A particle in a wavy disc with the harmonics 2, 5 and 6

A hard wall follows (1.25ρ cos t, ρ sin t), with ρ = 1 + 0.2 cos 2t + 0.05 cos 5t + 0.02 cos 6t. Bound the lowest eigenvalue λ of the continuum −∇² inside.

Bounds, including those on the sums u and v, are rounded outwards (lower ones down, upper ones up). Percentages come from the printed bounds.

The area is 1.2768125π, so Faber–Krahn gives λ ≥ 4.529. In polar coordinates, these two sums solve −∇²ψ = k²ψ exactly, for k = 2.26 and 2.43:

u = J₀(2.26r) + 0.05 J₁(2.26r) cos θ + 0.91 J₂(2.26r) cos 2θ − 0.17 J₃(2.26r) cos 3θ − 0.55 J₄(2.26r) cos 4θ + 2.8 J₅(2.26r) cos 5θ + 7.8 J₆(2.26r) cos 6θ
v = J₀(2.43r) − 0.05 J₁(2.43r) cos θ + 0.93 J₂(2.43r) cos 2θ − 0.26 J₃(2.43r) cos 3θ − 0.72 J₄(2.43r) cos 4θ + 1.3 J₅(2.43r) cos 5θ + 4.2 J₆(2.43r) cos 6θ

Along the part of the wall that symmetry doesn't repeat, with each term rounded to three decimals and left out if that gives zero:

t | r, θ | u on the wall | v on the wall
0° | 1.587, 0.0° | −0.391 + 0.005 + 0.406 − 0.068 − 0.120 + 0.248 + 0.225 = 0.305 | −0.403 + 0.001 + 0.369 − 0.110 − 0.187 + 0.151 + 0.173 = −0.006
15° | 1.465, 12.1° | −0.347 + 0.011 + 0.396 − 0.049 − 0.064 + 0.089 + 0.045 = 0.081 | −0.388 − 0.006 + 0.382 − 0.083 − 0.102 + 0.055 + 0.035 = −0.107
30° | 1.236, 24.8° | −0.182 + 0.019 + 0.282 − 0.012 + 0.009 − 0.050 − 0.052 = 0.014 | −0.261 − 0.015 + 0.293 − 0.022 + 0.015 − 0.031 − 0.041 = −0.062
45° | 1.092, 38.7° | −0.032 + 0.020 + 0.088 + 0.016 + 0.035 − 0.050 − 0.019 = 0.058 | −0.122 − 0.018 + 0.095 + 0.028 + 0.058 − 0.032 − 0.015 = −0.006
60° | 1.009, 54.2° | 0.066 + 0.016 − 0.118 + 0.029 + 0.024 + 0.001 + 0.016 = 0.034 | −0.025 − 0.015 − 0.129 + 0.052 + 0.040 + 0.013 = −0.064
75° | 0.891, 71.5° | 0.215 + 0.009 − 0.259 + 0.018 − 0.005 + 0.020 + 0.004 = 0.002 | 0.129 − 0.009 − 0.288 + 0.034 − 0.009 + 0.013 + 0.003 = −0.127
90° | 0.780, 90.0° | 0.362 − 0.270 − 0.012 − 0.005 = 0.075 | 0.284 − 0.306 − 0.020 − 0.004 = −0.046
105° | 0.793, 108.5° | 0.344 − 0.009 − 0.221 − 0.014 − 0.003 − 0.012 + 0.002 = 0.087 | 0.266 + 0.009 − 0.250 − 0.025 − 0.006 − 0.008 + 0.001 = −0.013
120° | 0.956, 125.8° | 0.133 − 0.016 − 0.111 − 0.025 + 0.020 + 0.012 = 0.013 | 0.043 + 0.016 − 0.122 − 0.046 + 0.033 + 0.010 = −0.066
135° | 1.172, 141.3° | −0.119 − 0.018 + 0.093 − 0.018 + 0.044 + 0.069 − 0.028 = 0.023 | −0.204 + 0.015 + 0.098 − 0.032 + 0.073 + 0.044 − 0.022 = −0.028
150° | 1.339, 155.2° | −0.269 − 0.015 + 0.287 + 0.014 + 0.012 + 0.070 − 0.080 = 0.019 | −0.334 + 0.011 + 0.290 + 0.025 + 0.019 + 0.044 − 0.063 = −0.008
165° | 1.433, 167.9° | −0.330 − 0.012 + 0.400 + 0.048 − 0.060 − 0.081 + 0.040 = 0.005 | −0.378 + 0.007 + 0.391 + 0.081 − 0.096 − 0.050 + 0.031 = −0.014
180° | 1.462, 180.0° | −0.345 − 0.011 + 0.435 + 0.061 − 0.096 − 0.180 + 0.148 = 0.012 | −0.387 + 0.006 + 0.420 + 0.102 − 0.153 − 0.111 + 0.115 = −0.008

A fine grid with a bound on the second derivative proves u ≥ 0.0013 and v ≤ −0.0044 on the whole wall. As v(0) = 1, a nodal domain of v lies inside, so λ ≤ 2.43² = 5.9049. If u were negative somewhere inside, that nodal domain would have the level 2.26², and so by Faber–Krahn an area of at least 1.132π. For r ≤ 0.4, |Jₘ(x)| ≤ (x/2)ᵐ/m! gives u ≥ J₀(0.904) − 0.120 > 0. The remaining area 1.1168125π is too small. So u is positive, and by Barta λ ≥ 2.26² = 5.1076. Linear programs for the coefficients, which must leave a margin for the gaps in the grid, give:

highest order | lower | upper | gap/upper | time
0 | 2.29 | none found | – | 0.2 s
1 | 2.48 | 9.51 | 74% | 0.4 s
2 | 4.76 | 6.19 | 23% | 0.4 s
4 | 4.80 | 6.09 | 21% | 0.7 s
7 | 5.23 | 5.74 | 8.9% | 0.9 s
11 | 5.36 | 5.58 | 3.9% | 1.3 s
17 | 5.41 | 5.53 | 2.2% | 1.9 s

The best lower bound, 5.41, beats Faber–Krahn by 19%.